The mixture A₆B₃ in a one-dimensional trap, with Gaussian forces

Six bosons A of mass 3 and three bosons B of mass 4 move in ℝ, each with p²/2m + ½mx² (ħ = ω = 1). A pair at distance r has V = 0 for AA, V = −1.5 exp(−r²/4) for AB and V = −exp(−r²/4) for BB. E is the ground-state energy.

Bounds, including those on the pairs' levels, are rounded outwards (lower ones down, upper ones up); a tiny safety margin can shift even round values. The gap and percentages come from the printed numbers.

The total mass is 18 + 12 = 30. Post's identity makes H − 1/2 a sum of pair terms ½wp² + ½kr² + V, with k = mm′/30 and w = (m + m′)²/(30mm′). Bazley's projection certifies their levels.
pair | number | k | w | √(wk) | first order | level ≥
AA | 15 | 3/10 | 2/15 | 0.2000 | 0.1000 + 0 | 0.0999
AB | 18 | 2/5 | 49/360 | 0.2333 | 0.1167 − 1.4013 | −1.3063
BB | 3 | 8/15 | 2/15 | 0.26667 | 0.1333 − 0.9428 | −0.8174
So E ≥ 0.5 + 15 × 0.0999 − 18 × 1.3063 − 3 × 0.8174 = −23.9671.

The internal kinetic energy of A₆ and B₃ can be reshared, since any normalized mix of pᵢ − P/N, pⱼ − P′/N′ and two species' relative momentum is conjugate to r, with P and P′ their total momenta. A share s from N bosons of total mass M gives like pairs w = 4s/M, and n unlike pairs √w = Σ√(s(N − 1)²/Mn) + √((M + M′)²/30MM′n). A gives 0.36 (was 3/5) to AA and 0.64 (was 2/5) to AB; B gives 0.68 (was 3/5) to AB and 0.32 (was 2/5) to BB (0.27 s to optimize).
pair | w, rounded down | √(wk) | first order | level ≥
AA | 0.36 × 2/9 ≥ 0.080000 | 0.1549 | 0.0775 + 0 | 0.0774
AB | [√(0.64 × 25/324) + √(0.68 × 1/54) + √(5/648)]² ≥ 0.17832 | 0.26707 | 0.1335 − 1.3886 | −1.2789
BB | 0.32 × 1/3 ≥ 0.10666 | 0.2385 | 0.1193 − 0.9484 | −0.8364
Now E ≥ 0.5 + 15 × 0.0774 − 18 × 1.2789 − 3 × 0.8364 = −23.8684.

From above take exp(−½Σar²), with a = 0.32 for AA, 0.65 for AB and 0.73 for BB. A pair has ⟨r²⟩ = (1/2)R and ⟨exp(−r²/4)⟩ = (1 + R/4)^(−1/2), where R is its resistance in a network of conductances a. Modes within A have stiffness 6 × 0.32 + 3 × 0.65 = 3.87 and within B have stiffness 6 × 0.65 + 3 × 0.73 = 6.09. Energies are rounded up.
pair | R | (1/4)a(1/m + 1/m′) | (1/4)kR | ⟨V⟩ | all such pairs
AA | 2/3.87 ≈ 0.5168 | 0.053334 | 0.038760 | 0 | 1.381410
AB | (5/6)/3.87 + (2/3)/6.09 + 1/11.70 ≈ 0.410271 | 0.094792 | 0.041028 | −1.428527 | −23.268726
BB | 2/6.09 ≈ 0.32841 | 0.091250 | 0.043788 | −0.961315 | −2.478831
With the centre of mass, E ≤ −23.8661.

So −23.8684 ≤ E ≤ −23.8661. The gap 0.0023 is 0.0080% of the trial state's Σ|⟨V⟩| = 28.6, and resharing closed 98% of Post's. Gaussians of the unrounded widths overshoot the reshared levels by totals of 0.0009 for AA, 0.0011 for AB and 0.0002 for BB, leaving 0.0001 for the trial state's extra kinetic energy and rounding.

Changing only AB gives:
V for AB | A's share to AB | Post | reshared | upper
1.5 exp(−r²/4) | 0.24 | 24.897 | 25.013 | 25.963
−0.75 exp(−r²/4) | 0.54 | −11.085 | −11.055 | −11.050
−3 exp(−r²/4) | 0.74 | −49.969 | −49.693 | −49.689